A two-dimensional donor with Rashba and Dresselhaus couplings, in an in-plane Zeeman field

In effective atomic units, H = ½p² + 0.75σ_xp_y − 1.25σ_yp_x − 2σ_x − 1/r, with Pauli matrices σ. The Rashba and Dresselhaus constants are 1 and −0.25, with x along [110]. Enclose E, the lowest level with even parity under x → −x combined with σ_x, in the 2D continuum.

Bounds, including intermediate ones, are rounded outwards (lower ones down, upper ones up), and each ε up to which W ≥ 0 is proved is rounded down. Gaps and percentages come from the printed numbers.

Without the attraction, H₀ has the lowest band ½p² − √((0.75p_y − 2)² + (1.25p_x)²). At its minimum the spin lies along the field, and the energy is E₀ = −0.75²/2 − 2 = −73/32. Below, a label (m, spin) stands for its normalized projection on the mirror sector, so that m = 0 with ↑ has the spinor (|↑⟩ + |↓⟩)/√2.

Absorbing the coupling into a matrix gauge field costs at most (0.5625 + 1.5625)/2, so the diamagnetic inequality gives E ≥ −2 − 1.0625 − 2 = −5.0625. Giving 0.325p² to the attraction puts its lowest level in this sector, n = 1/2, at −2/0.65. Then the band of H₀ − 0.325p² starts at −1.25²/0.7 − 0.35·2²/2 = −821/280. Together, E ≥ −6.010. From above, the trial function e^(−λr) with n, m, spin = 1/2, 0, ↑ has ⟨H⟩ = 0.5λ² − 2λ − 2, and λ = 2 gives E ≤ −4.

To prove E ≥ ε, show that H − ε has no negative eigenvalue. For a share t of the kinetic energy, write H − ε = [t(p² + λ²)/2 − 1/r] + W. The bracket is diagonal in the Sturmians, which are Coulomb functions with the common exponent λ and ⟨1/r⟩ = 1. Its entries are tλn − 1, with n = radial nodes + |m| + ½, so only the first few are negative. If W ≥ 0, then W ≥ WP(PWP)⁻¹PW for any projector P (Aronszajn), and with P on a few Sturmians that leaves a finite matrix. For one function φ, with w = ⟨s, Wφ⟩ on each Sturmian s, the determinant changes sign, so that one negative eigenvalue is lifted, if ⟨φ, Wφ⟩ + Σw²/(tλn − 1) < 0. Sturmians left out of a table have w = 0.

Take t = 0.63, λ = 2.5 and ε = −4.89. Then the band of H₀ − 0.315p² starts at −1.25²/0.74 − 0.37·2²/2 ≥ −2.85149. That is at least ε + tλ²/2 = −2.92125, so W ≥ 0. For the single Sturmian φ with n, m, spin = 1/2, 0, ↑,
  Wφ = [0.4625/r + 1.765 + 0.75σ_xp_y − 1.25σ_yp_x − 2σ_x]φ.
The table has each operator's element between s and φ at λ = 1. By scaling, w is their sum with the weights 1.765/2.5 = 0.706, 0.75, −1.25 and −2/2.5 = −0.8, plus 0.4625 for s = φ.
s (n, m, spin) | overlap | σ_xp_y | σ_yp_x | σ_x | w | tλn − 1 | w²/(tλn − 1)
1/2, 0, ↑ | 1/2 | 0 | 0 | 1/2 | 0.4155 | −0.2125 | −0.8124
3/2, 0, ↑ | −1/2 | 0 | 0 | −1/2 | 0.04700 | 1.3625 | 0.0016
3/2, 1, ↑ | 0 | √2/4 | √2/4 | 0 | −0.1768 | 1.3625 | 0.02294
3/2, 1, ↓ | 0 | √2/4 | −√2/4 | 0 | 0.7071 | 1.3625 | 0.3670
The last column and ⟨φ, Wφ⟩ = 0.4155 add up to −0.0054 < 0. That lifts the bracket's only negative entry, so E ≥ −4.89.

A mixture φ = Σ c·s does better, at t = 0.6, λ = 2.5 and ε = −4.65. Then the band of H₀ − 0.3p² starts at −1.25²/0.8 − 0.4·2²/2 ≥ −2.75313. That covers ε + tλ²/2 = −2.775. With ⟨X⟩ for ⟨s, Xφ⟩ at λ = 2.5,
  w = ⟨s, Wφ⟩ = ·n·c + 1.525⟨1⟩ + 0.75⟨σ_xp_y⟩ − 1.25⟨σ_yp_x⟩ − 2⟨σ_x⟩.
s (n, m, spin) | c | ⟨1⟩ | ⟨σ_xp_y⟩ | ⟨σ_yp_x⟩ | ⟨σ_x⟩ | w | tλn − 1 | w²/(tλn − 1)
1/2, 0, ↑ | 20 | 4.2000 | −1.0607 | 1.0607 | 4.2000 | 5.8836 | −0.25 | −138.47
3/2, 0, ↑ | −1 | −4.6000 | 0 | 0 | −4.6000 | 0.68500 | 1.25 | 0.375
3/2, 1, ↑ | 0 | 0 | 7.071068 | 7.071068 | −1.800000 | 0.064466 | 1.25 | 0.00332
3/2, 1, ↓ | −3 | −1.8000 | 7.0711 | −7.0711 | 0 | 6.8972 | 1.25 | 38.057
5/2, 0, ↑ | 0 | 0.40000 | 1.0607 | −1.0607 | 0.40000 | 1.9314 | 2.75 | 1.3565
5/2, 1, ↑ | 0 | 0 | −0.61237 | −0.61237 | 1.0392 | −1.7722 | 2.75 | 1.1421
5/2, 1, ↓ | 0 | 1.03923 | −0.612372 | 0.612372 | 0 | 0.36008 | 2.75 | 0.0471
5/2, 2, ↑ | 0 | 0 | −2.5981 | −2.5981 | 0 | 1.2991 | 2.75 | 0.614
Here Σ cw = 96.30 and the last column sums to −96.87. Their total is negative, so E ≥ −4.65.

Now P takes all Sturmians with n ≤ N. The upper bound is Rayleigh–Ritz's in the same shells, with its own λ, and both are checked in interval arithmetic.
N | functions | λ | t | lower | upper | gap/binding | seconds, given λ
1/2 | 1 | 2.7 | 0.58 | −4.89 | −4.00 | 0.38 | 0.009
3/2 | 4 | 2.8 | 0.52 | −4.635 | −4.595 | 0.017 | 0.009
5/2 | 9 | 2.5 | 0.599 | −4.62407 | −4.6216 | 0.0011 | 0.01
9/2 | 25 | 2.5 | 0.59 | −4.6234603 | −4.6234518 | 3.6e-6 | 0.01
13/2 | 49 | 2.5 | 0.59 | −4.623458046 | −4.623458011 | 1.5e-8 | 0.01
The binding energy obeys 2.342208011 ≤ E₀ − E ≤ 2.342208046, and relative gaps use its lower end. The earlier lower bounds fall short of the best upper one by 19% (diamagnetic inequality), 59% (shared kinetic energy), 11% (one-function projection) and 1.1% (mixture).

Perturbation theory from −2 adds −2 at first order, and −1.0625 (|m| = 1) at second order. Its total, −5.063, is below the best lower bound by 19% of the binding energy.

At N = 5/2 and λ = 2.5, a small t leaves more Sturmians with tλn < 1, and a large t makes W ≥ 0 fail sooner:
t | 1/(tλ) | W ≥ 0 is proved up to ε = | lower
0.06 | 6.67 | −2.487 | none found
0.1 | 4.00 | −2.625 | none found
0.3 | 1.33 | −3.340 | −4.6291
0.599 | 0.668 | −4.623 | −4.62407
0.79 | 0.506 | −6.609 | −6.61

The best Ritz function's moments (uncertified), with the first trial's in brackets, are ⟨1/r⟩ ≈ 4.33 (4.00), ⟨r⟩ ≈ 0.449 (0.500), ⟨σ_xp_y⟩ ≈ −0.666 (0), ⟨σ_yp_x⟩ ≈ 0.608 (0) and ⟨σ_x⟩ ≈ 0.915 (1.00). The weights of abs(m) = 0, 1 and 2 are 0.8873, 0.1116 and 9.6e-4, with the rest at higher abs(m).

Varying the Zeeman field:
Zeeman field | E₀ | binding at least | at most
0 | −0.78125 | 2.1817 | 2.1819
1 | −41/32 | 2.4562 | 2.4563
2 | −73/32 | 2.3422 | 2.3423
4 | −4.28125 | 2.2291 | 2.2292
8 | −8.28125 | 2.1392 | 2.1394
So the binding energy isn't monotonic in it.

The sector's lowest level of H + gσ_x is concave in g, and its slope is the mean ⟨σ_x⟩. So the chords between lower bounds at ±g and E ≤ −4.623458011 enclose that mean.
g | lower at g | lower at −g | mean ≥ | ≤
0.6 | −4.083765354 | −5.179060456 | 0.899 | 0.927
0.06 | −4.568652675 | −4.678419030 | 0.9134 | 0.9161
0.006 | −4.617970390 | −4.628947257 | 0.91460 | 0.91488